Bound states of a network with ten attractive vertices and four leads

The wires are AB, BC, BE, CD, CF, DF, EG, FH, GI, GJ, HK, IJ, KL, LM of length 1. Half-infinite leads start at D and E (three of them). A continuous ψ has the energy ∫ψ′² + Σαψ(vertex)², with α = −1 at A, C, D, G, H, I, J, K, L and M; α = 0 at B, E and F. Count the levels λ = −κ² below the continuum, and bound them.

Bounds on λ and κ are rounded outwards (lower ones down, upper ones up), and for the supersolution κ coth κℓ is rounded down and κ/sinh κℓ up. Percentages and factors come from the printed bounds, and are rounded up.

For given vertex values, named after the vertices, the least energy is approached with ψ linear on the wires and nearly constant on the leads:

3B² + 2C² + D² + 2E² + 3F² + 2G² + H² + I² + J² + K² + L² − 2AB − 2BC − 2BE − 2CD − 2CF − 2DF − 2EG − 2FH − 2GI − 2GJ − 2HK − 2IJ − 2KL − 2LM
= (D − C − F)² + (C − B − 2F)² + 2(E − B/2 − G/2)² − 2(F + B + H/2)² + (3/2)(H + 2B/3 − 2K/3)² + (I − G − J)² + (1/2)(G − B − 4J)² − 8(J + B/4)² + (17/6)(B − 6A/17 + 4K/17)² − (6/17)(A − 2K/3)² + (1/3)(K − 3L)² − 2(L + M/2)² + (1/2)M².

With four negative squares, there are exactly four negative levels.

Cutting every wire at its midpoint lowers all levels, and forcing ψ = 0 at a vertex's neighbours raises the lowest. Either way, each attractive vertex is left at the centre of a star, whose κ solves one equation.

vertex | cut star | pinned star
A, M | κ[tanh(κ/2)] = 1, κ ≤ 1.544 | unbound: Σ1/ℓ = 1 ≥ 1
C, G | κ[3 tanh(κ/2)] = 1, κ ≤ 0.84 | unbound: Σ1/ℓ = 3 ≥ 1
D | κ[1 + 2 tanh(κ/2)] = 1, κ ≤ 0.624 | unbound: Σ1/ℓ = 2 ≥ 1
H, I, J, K, L | κ[2 tanh(κ/2)] = 1, κ ≤ 1.044 | unbound: Σ1/ℓ = 2 ≥ 1

So λ₁ ≥ −2.39. No pinned star binds, though the network does.

For given vertex values, the least energy plus κ²∫ψ² is a quadratic form. Its matrix Q has the diagonal α + κ×(leads) + Σκ coth κℓ and the off-diagonals −κ/sinh κℓ. At κ = 1.2, (κ coth κℓ, κ/sinh κℓ) is (1.439, 0.795) for ℓ = 1. Rounded down and applied to (2, 1, 2, 2, 1, 4, 1, 15, 1, 1, 31, 58, 106), Q gives

A: 0.439×2 − 0.795×1 = 0.083
B: 4.317×1 − 0.795×(2 + 2 + 1) = 0.342
C: 3.317×2 − 0.795×(1 + 2 + 4) = 1.069
D: 3.078×2 − 0.795×(2 + 4) = 1.386
E: 6.478×1 − 0.795×(1 + 1) = 4.888
F: 4.317×4 − 0.795×(2 + 2 + 15) = 2.163
G: 3.317×1 − 0.795×(1 + 1 + 1) = 0.932
H: 1.878×15 − 0.795×(4 + 31) = 0.345
I: 1.878×1 − 0.795×(1 + 1) = 0.288
J: 1.878×1 − 0.795×(1 + 1) = 0.288
K: 1.878×31 − 0.795×(15 + 58) = 0.183
L: 1.878×58 − 0.795×(31 + 106) = 0.009
M: 0.439×106 − 0.795×58 = 0.424

Such a positive vector with no negative row (a supersolution) makes Q positive semidefinite, so λ₁ ≥ −1.44. In general Q has one negative pivot for each level below −κ². Take the pivots from A to M.

At κ = 1.196 they are 0.437, 2.86, 3.09, 2.86, 6.22, 3.75, 3.21, 1.70, 1.68, 1.09, 1.50, 1.45, 4.3×10⁻⁵, and at 1.195 the negative one is M's −0.0016, so −1.4305 ≤ λ₁ ≤ −1.4280.
At κ = 0.893 they are 0.253, 0.704, 1.66, 1.93, 3.19, 2.06, 2.48, 1.13, 1.19, 0.0033, −0.428, 3.31, 0.019, and at 0.892 the negative ones are J's −0.0066 and M's −0.52, so −0.7975 ≤ λ₂ ≤ −0.7956.
At κ = 0.863 they are 0.237, 0.395, 0.725, 1.25, −7.03, 5.05, 2.70, 1.31, 1.18, 0.0065, 0.301, −1.14, 0.927, and at 0.862 the negative ones are E's −9.6, J's −0.00085 and M's −0.36, so −0.7448 ≤ λ₃ ≤ −0.7430.
At κ = 0.562 they are 0.103, −5.43, 2.48, 1.40, 4.04, 1.71, 2.09, 0.680, 0.774, −1.69, −0.118, 8.85, 0.0013, and at 0.561 the negative ones are B's −5.5, J's −1.7, K's −0.12 and M's −0.0033, so −0.3159 ≤ λ₄ ≤ −0.3147.

Against those upper bounds, κ² of the deepest cut stars overstates the binding energies by at most 67%, a factor of 3.0, 47% and a factor of 3.5, and the supersolution, with κ set just above the numerical ground state's, overstates the first by at most 0.85%.

With R the inverse of the zero-energy form's matrix, changing one α by −1/Rᵥᵥ makes that form singular, and a level passes through zero.

vertex | α | Rᵥᵥ | the count becomes
A | −1 | −3/2 | 3 for α ≥ −1/3
B | 0 | 0 | 4 for every α
C | −1 | 1 | 5 for α < −2
D | −1 | 2 | 5 for α < −3/2
E | 0 | 1/2 | 5 for α < −2
F | 0 | 0 | 4 for every α
G | −1 | 0 | 4 for every α
H | −1 | 2 | 5 for α < −3/2
I | −1 | −1/8 | 3 for α ≥ 7
J | −1 | −1/8 | 3 for α ≥ 7
K | −1 | 3 | 5 for α < −4/3
L | −1 | 0 | 4 for every α
M | −1 | 2 | 5 for α < −3/2